A Robin wall in a quadratic-plus-cubic potential

(a) A particle on x > 0, with ψ′(0) = −(1/4)ψ(0), has H = −d²/dx² + V with V = x³/4 + x²/2 (ħ²/2m = 1). Enclose its lowest energy E₀.
(b) As in (a), with V = x³ + x²/2.
(c) As in (a), with V = 4x³ + x²/2.

Bounds are rounded outwards (lower ones down, upper ones up). Gaps and percentages come from the rounded numbers as printed.

(a) The energy is ∫(ψ′² + Vψ²) − (1/4)ψ(0)². Completing the square with any W gives ∫((ψ′ + Wψ)² + Uψ²), with U = V + W′ − W², plus a boundary term. The boundary term is (W(0) − 1/4)ψ(0)², so W(0) = 1/4 gives E₀ ≥ inf U.

For W = 1/4, U = x³/4 + x²/2 − 1/16, and
  U + 1/16 = x³/4 + x²/2 ≥ 0
so E₀ ≥ −1/16 > −0.063.

With W = 1/4 + ax, inf U is largest near a = 0.706. For W = 1/4 + 2x/3, U = x³/4 + x²/2 + 2/3 − (4x²/9 + x/3 + 1/16), and
  U − 19/40 = x³/4 + x²/18 − x/3 + 31/240 = (x − 3/5)²(x/4 + 16/45) + x/300 + 7/6000 ≥ 0
so E₀ ≥ 19/40 = 0.475.

Upper bound. In this form of the energy a trial state needs no condition at 0. Take ψ = (1 + 5x/3)φ with φ = e^(−5x/3), so that ψ′/φ = −25x/9. Averaging over the normalized φ², ⟨xⁿ⁺¹⟩/⟨xⁿ⟩ = 3(n + 1)/10, so ⟨x⟩ = 3/10, ⟨x²⟩ = 9/50, ⟨x³⟩ = 81/500, ⟨x⁴⟩ = 243/1250 and ⟨x⁵⟩ = 729/2500. Then
  norm = ⟨25x²/9 + 10x/3 + 1⟩ = 1/2 + 1 + 1 = 5/2
  kinetic = ⟨625x²/81⟩ = 25/18
  potential = ⟨25x⁵/36 + 20x⁴/9 + 23x³/12 + x²/2⟩ = 81/400 + 54/125 + 621/2000 + 9/100 = 207/200
Also ψ(0)²/∫φ² = 10/3, so E₀ ≤ (25/18 + 207/200 − 5/6)/(5/2) = 2863/4500 < 0.637.

Take ψ = (1 + 2x + 3x²)φ with φ = e^(−5x/2), so that ψ′/φ = −15x²/2 + x − 1/2. Averaging over the normalized φ², ⟨xⁿ⁺¹⟩/⟨xⁿ⟩ = (n + 1)/5, so ⟨x⟩ = 1/5, ⟨x²⟩ = 2/25, ⟨x³⟩ = 6/125, ⟨x⁴⟩ = 24/625, ⟨x⁵⟩ = 24/625, ⟨x⁶⟩ = 144/3125 and ⟨x⁷⟩ = 1008/15625. Then
  norm = ⟨9x⁴ + 12x³ + 10x² + 4x + 1⟩ = 216/625 + 72/125 + 4/5 + 4/5 + 1 = 2201/625
  kinetic = ⟨225x⁴/4 − 15x³ + 17x²/2 − x + 1/4⟩ = 54/25 − 18/25 + 17/25 − 1/5 + 1/4 = 217/100
  potential = ⟨9x⁷/4 + 15x⁶/2 + 17x⁵/2 + 6x⁴ + 9x³/4 + x²/2⟩ = 2268/15625 + 216/625 + 204/625 + 144/625 + 27/250 + 1/25 = 37361/31250
Also ψ(0)²/∫φ² = 5, so E₀ ≤ (217/100 + 37361/31250 − 5/4)/(2201/625) < 0.601.

So 0.475 ≤ E₀ ≤ 0.601, a gap of 19% of the height above the sum of min V and the bare contact level (0.651). Numerically (uncertified) E₀ ≈ 0.5882. On the same scale the lower bounds −0.063 and 0.475 miss it by 100% and 17%, and the upper bounds 0.637 and 0.601 by 7.5% and 2.0%.

(b) The boundary term is (W(0) − 1/4)ψ(0)², so W(0) = 1/4 gives E₀ ≥ inf U.

For W = 1/4, U = x³ + x²/2 − 1/16, and
  U + 1/16 = x³ + x²/2 ≥ 0
so E₀ ≥ −1/16 > −0.063.

With W = 1/4 + ax, inf U is largest near a = 0.989. For W = 1/4 + x, U = x³ + x²/2 + 1 − (x² + x/2 + 1/16), and
  U − 2/3 = x³ − x²/2 − x/2 + 13/48 = (x − 2/3)²(x + 7/30) + (3/5)(x − 19/36)² ≥ 0
so E₀ ≥ 2/3 > 0.666.

Upper bound. Take ψ = (1 + 2x)φ with φ = e^(−2x), so that ψ′/φ = −4x. Averaging over the normalized φ², ⟨xⁿ⁺¹⟩/⟨xⁿ⟩ = (n + 1)/4, so ⟨x⟩ = 1/4, ⟨x²⟩ = 1/8, ⟨x³⟩ = 3/32, ⟨x⁴⟩ = 3/32 and ⟨x⁵⟩ = 15/128. Then
  norm = ⟨4x² + 4x + 1⟩ = 1/2 + 1 + 1 = 5/2
  kinetic = ⟨16x²⟩ = 2
  potential = ⟨4x⁵ + 6x⁴ + 3x³ + x²/2⟩ = 15/32 + 9/16 + 9/32 + 1/16 = 11/8
Also ψ(0)²/∫φ² = 4, so E₀ ≤ (2 + 11/8 − 1)/(5/2) = 19/20 = 0.95.

Take ψ = (1 + 5x/2 + 9x²/2)φ with φ = e^(−3x), so that ψ′/φ = −27x²/2 + 3x/2 − 1/2. Averaging over the normalized φ², ⟨xⁿ⁺¹⟩/⟨xⁿ⟩ = (n + 1)/6, so ⟨x⟩ = 1/6, ⟨x²⟩ = 1/18, ⟨x³⟩ = 1/36, ⟨x⁴⟩ = 1/54, ⟨x⁵⟩ = 5/324, ⟨x⁶⟩ = 5/324 and ⟨x⁷⟩ = 35/1944. Then
  norm = ⟨81x⁴/4 + 45x³/2 + 61x²/4 + 5x + 1⟩ = 3/8 + 5/8 + 61/72 + 5/6 + 1 = 265/72
  kinetic = ⟨729x⁴/4 − 81x³/2 + 63x²/4 − 3x/2 + 1/4⟩ = 27/8 − 9/8 + 7/8 − 1/4 + 1/4 = 25/8
  potential = ⟨81x⁷/4 + 261x⁶/8 + 53x⁵/2 + 101x⁴/8 + 7x³/2 + x²/2⟩ = 35/96 + 145/288 + 265/648 + 101/432 + 7/72 + 1/36 = 265/162
Also ψ(0)²/∫φ² = 6, so E₀ ≤ (25/8 + 265/162 − 3/2)/(265/72) = 2113/2385 < 0.886.

So 0.666 ≤ E₀ ≤ 0.886, a gap of 24% of the height above the sum of min V and the bare contact level (0.927). Numerically (uncertified) E₀ ≈ 0.8640. On the same scale the lower bounds −0.063 and 0.666 miss it by 100% and 21%, and the upper bounds 0.950 and 0.886 by 9.3% and 2.4%.

(c) The boundary term is (W(0) − 1/4)ψ(0)², so W(0) = 1/4 gives E₀ ≥ inf U.

For W = 1/4, U = 4x³ + x²/2 − 1/16, and
  U + 1/16 = 4x³ + x²/2 ≥ 0
so E₀ ≥ −1/16 > −0.07.

With W = 1/4 + ax, inf U is largest near a = 1.61. For W = 1/4 + 3x/2, U = 4x³ + x²/2 + 3/2 − (9x²/4 + 3x/4 + 1/16), and
  U − 13/12 = 4x³ − 7x²/4 − 3x/4 + 17/48 = (x − 1/2)²(4x + 3/4) + (3/2)(x − 1/3)² ≥ 0
so E₀ ≥ 13/12 > 1.08.

Upper bound. Take ψ = (1 + 5x/2)φ with φ = e^(−5x/2), so that ψ′/φ = −25x/4. Averaging over the normalized φ², ⟨xⁿ⁺¹⟩/⟨xⁿ⟩ = (n + 1)/5, so ⟨x⟩ = 1/5, ⟨x²⟩ = 2/25, ⟨x³⟩ = 6/125, ⟨x⁴⟩ = 24/625 and ⟨x⁵⟩ = 24/625. Then
  norm = ⟨25x²/4 + 5x + 1⟩ = 1/2 + 1 + 1 = 5/2
  kinetic = ⟨625x²/16⟩ = 25/8
  potential = ⟨25x⁵ + 185x⁴/8 + 13x³/2 + x²/2⟩ = 24/25 + 111/125 + 39/125 + 1/25 = 11/5
Also ψ(0)²/∫φ² = 5, so E₀ ≤ (25/8 + 11/5 − 5/4)/(5/2) = 163/100 = 1.63.

Take ψ = (1 + 3x + 10x²)φ with φ = e^(−4x), so that ψ′/φ = −40x² + 8x − 1. Averaging over the normalized φ², ⟨xⁿ⁺¹⟩/⟨xⁿ⟩ = (n + 1)/8, so ⟨x⟩ = 1/8, ⟨x²⟩ = 1/32, ⟨x³⟩ = 3/256, ⟨x⁴⟩ = 3/512, ⟨x⁵⟩ = 15/4096, ⟨x⁶⟩ = 45/16384 and ⟨x⁷⟩ = 315/131072. Then
  norm = ⟨100x⁴ + 60x³ + 29x² + 6x + 1⟩ = 75/128 + 45/64 + 29/32 + 3/4 + 1 = 505/128
  kinetic = ⟨1600x⁴ − 640x³ + 144x² − 16x + 1⟩ = 75/8 − 15/2 + 9/2 − 2 + 1 = 43/8
  potential = ⟨400x⁷ + 290x⁶ + 146x⁵ + 77x⁴/2 + 7x³ + x²/2⟩ = 7875/8192 + 6525/8192 + 1095/2048 + 231/1024 + 21/256 + 1/64 = 5357/2048
Also ψ(0)²/∫φ² = 8, so E₀ ≤ (43/8 + 5357/2048 − 2)/(505/128) = 12269/8080 < 1.52.

So 1.08 ≤ E₀ ≤ 1.52, a gap of 29% of the height above the sum of min V and the bare contact level (1.52). Numerically (uncertified) E₀ ≈ 1.461. On the same scale the lower bounds −0.07 and 1.08 miss it by 101% and 25%, and the upper bounds 1.63 and 1.52 by 11% and 3.9%.